Local energies of the spin-(½, 3/2) XXZ two-leg ladder with single-ion anisotropy

Each cell n ∈ ℤ has spins aₙ and bₙ of lengths ½ and 3/2 (ħ = 1), and

H = Σₙ [aˣₙaˣₙ₊₁ + aʸₙaʸₙ₊₁ + bˣₙbˣₙ₊₁ + bʸₙbʸₙ₊₁ + 0.5 (aᶻₙaᶻₙ₊₁ + bᶻₙbᶻₙ₊₁ + aˣₙbˣₙ + aʸₙbʸₙ) + 0.25 aᶻₙbᶻₙ − 0.5 (bᶻₙ)²].

Bound the ground-state energy per cell, e, by Barta's inequality with Jastrow functions.

Bounds are rounded outwards (lower ones down, upper ones and ⟨H⟩ up), but values after ≈ are rounded to the nearest. Gaps come from the printed bounds.

Turning a₁, b₂, a₃, b₄, … by π about z leaves no positive off-diagonal element. The ground state is then nonnegative, so for any ψ > 0, e is an average of the local energy Hψ/ψ per cell over configurations, and at least its minimum. For spins of length s and z component m, put ψ = φ Π √binomial(2s, s + m). A step from m to m ± 1 then contributes s ∓ m in place of a square root. A pattern lists the sites in the order a₁, b₁, a₂, … and repeats. Single and double arrows are m = ±½ and ±3/2.

For φ = 1 the local energy is 0.3125 on ↑⇑, −2.0625 on ↑↑, −2.4375 on ↑↓, −0.8125 on ↑⇓, −7 on ↑⇑↑⇓, −7.1875 on ↑⇑↓⇓ and −8.3125 on ↑⇓↓⇑, and a search of all patterns finds nothing lower than −8.3125.

For φ = Πₙ u^((bᶻₙ)²), lowering aᶻₙ and raising aᶻₙ₊₁ multiplies φ by 1; lowering bᶻₙ and raising bᶻₙ₊₁, by u^(−2bᶻₙ + 2bᶻₙ₊₁ + 2); lowering aᶻₙ and raising bᶻₙ, by u^(2bᶻₙ + 1) (with the values before the move).

pattern | local energy | at u = 4/3
↑⇑ | 0.3125 | 0.3125
↑↑ | 0.1875 − 2.25u² | −3.8125
↑↓ | −0.4375 − 2u² | −3.9931
↑⇓ | −0.0625 − 0.75u⁻² | −0.4844
↑↑↓↓ | −2.8125 − 0.25u² − 0.5u⁴ | −4.8372
↑↓↓↑ | −3.4375 − 0.5u⁴ | −5.0177
↑⇓↓⇑ | −3.0625 − 4.5u⁻⁴ − 0.75u⁻² | −4.9082

Each piece of the local energy depends on at most three consecutive spins, so a configuration is a path through overlapping words, and the lowest is a cycle. The table shows a few, including the lowest from a search of them all, the pattern ↑↓↓↑, so e ≥ −6503/1296 ≈ −5.0177.

For φ = Πₙ u^(2 aᶻₙbᶻₙ) v^((bᶻₙ)²) w^(2 bᶻₙaᶻₙ₊₁), lowering aᶻₙ and raising aᶻₙ₊₁ multiplies φ by u^(−2bᶻₙ + 2bᶻₙ₊₁) w^(−2bᶻₙ₋₁ + 2bᶻₙ); lowering bᶻₙ and raising bᶻₙ₊₁, by u^(−2aᶻₙ + 2aᶻₙ₊₁) v^(−2bᶻₙ + 2bᶻₙ₊₁ + 2) w^(−2aᶻₙ₊₁ + 2aᶻₙ₊₂); lowering aᶻₙ and raising bᶻₙ, by u^(−2bᶻₙ − 1) v^(2bᶻₙ + 1) w^(−2bᶻₙ₋₁ + 2aᶻₙ₊₁).

pattern | local energy | at u = 10/9, v = 22/17, w = 7/6
↑⇑ | 0.3125 | 0.3125
↑↑ | 0.1875 − 0.25u⁻²v² − 2v² | −3.5011
↑↓ | 0.0625 − 0.5w² − 2v² | −3.9675
↑⇓ | −0.0625 − 0.75u²v⁻²w⁴ | −1.0868
↑⇑↓⇓ | −2.1875 − 0.5u⁻⁶w⁶ − 4.5u⁻²v⁻⁴w² | −4.6264
↑↑↓↓ | −0.3125 − 2.5u⁻²w² − 0.25u⁻²v² − 0.5u²v⁴w⁻² | −4.6799
↑⇓↓⇑ | −2.5625 − 4.5u²v⁻⁴w⁻² − 0.75u²v⁻²w⁻⁴ − 0.5u⁶w⁻⁶ | −4.6893
↑↓↓↑↓↓ | −0.5625 − (1/12)u⁻²v² − (1/3)(u⁻²v²w² + u²v²w⁻²) − (1/6)(u⁻²v⁴ + v⁴w⁻²) − (5/6)(w² + u²) | −4.6825

With words of five spins, the search finds no cycle below the pattern ↑⇓↓⇑, so e ≥ −4.6893.

For φ = Πₙ u^(2 aᶻₙbᶻₙ) v^(2 aᶻₙaᶻₙ₊₁) w^((bᶻₙ)²) t^(2 bᶻₙbᶻₙ₊₁), lowering aᶻₙ and raising aᶻₙ₊₁ multiplies φ by u^(−2bᶻₙ + 2bᶻₙ₊₁) v^(−2aᶻₙ₋₁ + 2aᶻₙ₊₂); lowering bᶻₙ and raising bᶻₙ₊₁, by u^(−2aᶻₙ + 2aᶻₙ₊₁) w^(−2bᶻₙ + 2bᶻₙ₊₁ + 2) t^(−2bᶻₙ₋₁ + 2bᶻₙ − 2bᶻₙ₊₁ + 2bᶻₙ₊₂ − 2); lowering aᶻₙ and raising bᶻₙ, by u^(−2bᶻₙ − 1) v^(−2aᶻₙ₋₁ − 2aᶻₙ₊₁) w^(2bᶻₙ + 1) t^(2bᶻₙ₋₁ + 2bᶻₙ₊₁).

pattern | local energy | at u = 15/16, v = 5/6, w = 14/13, t = 9/10
↑⇑ | 0.3125 | 0.3125
↑↑ | 0.1875 − 0.25u⁻²v⁻²w²t² − 2w²t⁻² | −3.0609
↑↓ | 0.0625 − 0.5v⁻²t⁻² − 2w²t⁻² | −3.6900
↑⇓ | −0.0625 − 0.75u²v⁻²w⁻²t⁻⁶ | −1.6026
↑⇑↓⇓ | −2.1875 − 0.5u⁻⁶v² − 4.5u⁻²w⁻⁴t¹⁰ | −4.0262
↑⇓↓⇑ | −2.5625 − 4.5u²w⁻⁴t¹⁰ − 0.75u²v²w⁻²t⁶ − 0.5u⁶v² | −4.0333
↑↑↑↑↓↓↓↓ | −0.0625 − 0.25(u⁻²v⁻² + u⁻²w² + u²w⁴t⁻²) − u⁻²t⁻² − w²t⁻² | −4.0033
↑↑↓↑↓↓↑↓ | −0.375 − 0.5(u⁻²w²t⁻² + u²w²t⁻²) − 0.125u⁻²w² − 0.25(v⁻² + w⁴t⁻²) − t⁻² | −3.9934
↑↑↓↓↑↓↓↑ | −0.25 − 0.5(u⁻²t⁻² + u⁻²w²t⁻² + v² + u²t⁻² + u²w²t⁻²) − 0.125(u⁻²w⁴t⁻² + u⁻²v² + u⁻²v²w² + u²w⁴t⁻² + u²v²) | −3.9940

With words of seven spins, the search finds no cycle below the pattern ↑⇓↓⇑, so e ≥ −4.0333.

A matrix-product state of bond dimension 32 gives e ≤ −3.688. Each row below optimizes one factor for every product of z components of its type and of even degree. Distances count places in the order above. The factors printed above were simplified, so a row of the same type can do better. A gap is the distance to −3.688 as a fraction of that bound's depth below the infinite-temperature energy of −0.625.

products | factors | e ≥ | gap | some lowest patterns | ⟨H⟩ in ψ | time
one site | 1 | −4.965 | 42% | ↑↓↓↑, ↑⇓↓⇑ | −3.073 | 0.01 s
pairs, distance ≤ 1 | 3 | −4.679 | 32% | ↑⇑↓⇓, ↑↑↓↓, ↑⇓↓⇑ | −2.793 | 0.03 s
pairs, distance ≤ 2 | 5 | −4.002 | 10% | ↑⇑↓⇓, ↑⇓↓⇑, ↑↑↑↑↓↓↓↓ | −3.584 | 0.08 s
pairs, distance ≤ 3 | 7 | −3.997 | 10% | ↑⇑↓⇓, ↑⇓↓⇑, ↑↑↑↑↓↓↓↓ | −3.580 | 0.4 s
degree ≤ 4, distance ≤ 2 | 13 | −3.929 | 7.9% | ↑⇑↓⇓, ↑↑↓↓, ↑↓↓↑ | −3.560 | 0.3 s
degree ≤ 4, distance ≤ 3 | 25 | −3.916 | 7.4% | ↑⇑↓⇓, ↑↓↓↑, ↑⇓↓⇑ | −3.557 | 2 s

So local energies and that state give −3.916 ≤ e ≤ −3.688. The lower bound comes from the optimized factors of the row “degree ≤ 4, distance ≤ 3”, by a separate certificate that is not printed. For comparison, locally translation-invariant density matrices on six spins give e ≥ −3.810 (0.5 s), a gap of 0.122, which is 1.9 times narrower than the 0.228 of local energies. Altogether, with those density matrices, −3.810 ≤ e ≤ −3.688.